A local average in the hard-core lattice gas on the cubic net of linked octahedra

The infinite cubic net of linked octahedra has sites A to F in each cell (x,y,z). The bonds are A–B, A–C, A–D, A–E, A–F(0,0,−1), B–C, B–D, B–E(0,−1,0), B–F, C–D(−1,0,0), C–E, C–F, D–E, D–F, E–F and their translates, where a bare letter means cell 0. Each site holds n = 0 or 1 particles. The Boltzmann weight has a factor (1 − nᵢnⱼ) for each bond and (1/2)^nᵢ for each site. Bound ⟨nᵢ⟩ on site B, averaged over the lattice's symmetries, in any periodic Gibbs state.

Bounds are rounded outwards (lower ones down, upper ones up), and the gaps between them come from the printed numbers.

Averaging over lattice symmetries keeps a state Gibbs. In a Gibbs state any finite set of free sites has Boltzmann probabilities given its boundary (the Dobrushin–Lanford–Ruelle equations), but the boundary's distribution is unknown. So any quantity's average lies between its least and greatest conditional mean, and terms that average to zero by symmetry may be added to it first. The tables give these conditional means, with one boundary state for each distinct row of means, and in each ⟨X⟩ is the wanted average. Boundary states that break an exclusion, or leave the free sites no allowed state, cannot occur and are left out.

Let site 0 = A be free, with the boundary 1 = B, 2 = C, 3 = D, 4 = E, 5 = F(0,0,−1). Take X = n₀, Y = (n₁ + n₂ + n₃ + n₄ + n₅)/5 and V = (n₁ + n₂ + n₃ + n₄)/4. By symmetry ⟨X⟩ = ⟨Y⟩ and ⟨X⟩ = ⟨V⟩.
boundary | odds 0:1 | X | Y | V | X − (5/8)(X − Y) | X − (2/5)(X − V)
00000 | 2:1 | 1/3 | 0 | 0 | 1/8 | 1/5
00001 | 1:0 | 0 | 1/5 | 0 | 1/8 | 0
00010 | 1:0 | 0 | 1/5 | 1/4 | 1/8 | 0.100
00011 | 1:0 | 0 | 2/5 | 1/4 | 0.250 | 0.100
01100 | 1:0 | 0 | 2/5 | 1/2 | 0.250 | 1/5
01101 | 1:0 | 0 | 3/5 | 1/2 | 0.375 | 1/5
X − (5/8)(X − Y) is least at 00000, 00001 and 00010, so ⟨X⟩ ≥ 1/8. X − (2/5)(X − V) is greatest at 00000, 01100 and 01101, so ⟨X⟩ ≤ 1/5.

Let sites 0 = A and 1 = B be free, with the boundary 2 = C, 3 = D, 4 = E, 5 = F(0,0,−1), 6 = E(0,−1,0), 7 = F. Take X = (n₀ + n₁)/2, Y = (n₂ + n₃ + n₄ + n₅ + n₆ + n₇)/6, V = (n₂ + n₃)/2 and W = (n₅ + n₆)/2. By symmetry ⟨X⟩ = ⟨Y⟩, ⟨X⟩ = ⟨V⟩ and ⟨V⟩ = ⟨W⟩.
boundary | odds 00:01:10 | X | Y | V | W | X − (3/8)(X − Y) − (1/8)(X − V) | X − (6/17)(X − Y) + (1/17)(X − V) + (2/17)(V − W)
000000 | 2:1:1 | 1/4 | 0 | 0 | 0 | 1/8 | 3/17
000001 | 2:0:1 | 1/6 | 1/6 | 0 | 0 | 0.146 | 3/17
000010 | 2:0:1 | 1/6 | 1/6 | 0 | 1/2 | 0.146 | 0.118
000011 | 2:0:1 | 1/6 | 1/3 | 0 | 1/2 | 0.208 | 3/17
000101 | 1:0:0 | 0 | 1/3 | 0 | 1/2 | 1/8 | 0.059
000110 | 1:0:0 | 0 | 1/3 | 0 | 1 | 1/8 | 0
000111 | 1:0:0 | 0 | 1/2 | 0 | 1 | 0.188 | 0.059
010000 | 1:0:0 | 0 | 1/6 | 1/2 | 0 | 1/8 | 0.088
010010 | 1:0:0 | 0 | 1/3 | 1/2 | 1/2 | 0.188 | 0.088
010110 | 1:0:0 | 0 | 1/2 | 1/2 | 1 | 0.250 | 0.088
110000 | 1:0:0 | 0 | 1/3 | 1 | 0 | 0.250 | 3/17
110010 | 1:0:0 | 0 | 1/2 | 1 | 1/2 | 0.313 | 3/17
110110 | 1:0:0 | 0 | 2/3 | 1 | 1 | 0.375 | 3/17
X − (3/8)(X − Y) − (1/8)(X − V) is least at 000000, 000101 and two other rows, so ⟨X⟩ ≥ 1/8. X − (6/17)(X − Y) + (1/17)(X − V) + (2/17)(V − W) is greatest at 000000, 000001 and four other rows, so ⟨X⟩ ≤ 3/17.

Let sites 0 = A, 1 = B and 2 = C be free, with the boundary 3 = D, 4 = E, 5 = F(0,0,−1), 6 = E(0,−1,0), 7 = F, 8 = D(−1,0,0). Take X = (n₀ + n₁ + n₂)/3, Y = (n₃ + n₄ + n₅ + n₆ + n₇ + n₈)/6 and V = (n₃ + n₄ + n₇)/3. By symmetry ⟨X⟩ = ⟨Y⟩ and ⟨X⟩ = ⟨V⟩.
boundary | odds 000:001:010:100 | X | Y | V | X − (5/12)(X − Y) + (1/24)(X − V) | X − (4/19)(X − V)
000000 | 2:1:1:1 | 1/5 | 0 | 0 | 1/8 | 3/19
000001 | 2:0:1:1 | 1/6 | 1/6 | 0 | 0.174 | 0.132
000010 | 2:0:0:1 | 1/9 | 1/6 | 1/3 | 1/8 | 3/19
000011 | 2:0:0:1 | 1/9 | 1/3 | 1/3 | 0.194 | 3/19
000101 | 2:0:0:1 | 1/9 | 1/3 | 0 | 0.208 | 0.088
000111 | 2:0:0:1 | 1/9 | 1/2 | 1/3 | 0.264 | 3/19
001010 | 1:0:0:0 | 0 | 1/3 | 1/3 | 1/8 | 0.070
001011 | 1:0:0:0 | 0 | 1/2 | 1/3 | 0.194 | 0.070
001101 | 1:0:0:0 | 0 | 1/2 | 0 | 0.208 | 0
001111 | 1:0:0:0 | 0 | 2/3 | 1/3 | 0.264 | 0.070
X − (5/12)(X − Y) + (1/24)(X − V) is least at 000000, 000010 and 001010, so ⟨X⟩ ≥ 1/8. X − (4/19)(X − V) is greatest at 000000, 000010 and two other rows, so ⟨X⟩ ≤ 3/19.

Using every such identity gives a linear program for the boundary states' probabilities. Each row below adds one set of free sites, which replaces any that it contains. Gaps are relative to |⟨nᵢ⟩|, which is 0.147 at the last row's midpoint.
region added | unknowns | ⟨nᵢ⟩ ≥ | ⟨nᵢ⟩ ≤ | gap | time
each single site | 6 | 0.125 | 0.200 | 51% | 0.01 s
A, B | 13 | 0.125 | 0.152 | 18% | 0.01 s
F(0,0,−1), A | 23 | 0.125 | 0.152 | 18% | 0.03 s
A, B, C | 20 | 0.125 | 0.152 | 18% | 0.03 s
A, B, E | 44 | 0.136 | 0.152 | 11% | 0.05 s
A, B, E, F | 38 | 0.136 | 0.152 | 11% | 0.04 s
A, B, C, D, E | 34 | 0.136 | 0.152 | 11% | 0.03 s
A, B, C, D, E, F | 20 | 0.136 | 0.152 | 11% | 0.03 s
A, B, C, D, E, F, A(0,0,1) | 54 | 0.1450 | 0.1484 | 2.3% | 0.04 s
A, B, E, F, A(0,0,1), B(0,0,1), E(0,0,1), F(0,0,1) | 270 | 0.1460 | 0.1476 | 1.1% | 0.4 s

In row 9, the range is [0.0869, 0.3334] from one region and its own symmetries alone, [0.1446, 0.1497] with identities between single sites and [0.1450, 0.1484] with those between pairs. The largest shifts, in total variation, that each neighbour alone can cause in a site's distribution sum to as much as 5×1/3 ≈ 1.67, so Dobrushin's criterion does not apply. With the weight (1/2)^(nᵢ) changed to w^(nᵢ), row 9 gives [0.0969, 0.0975] at w = 1/5, [0.1235, 0.1252] at w = 1/3, [0.1599, 0.1654] at w = 2/3 and [0.1691, 0.1764] at w = 4/5.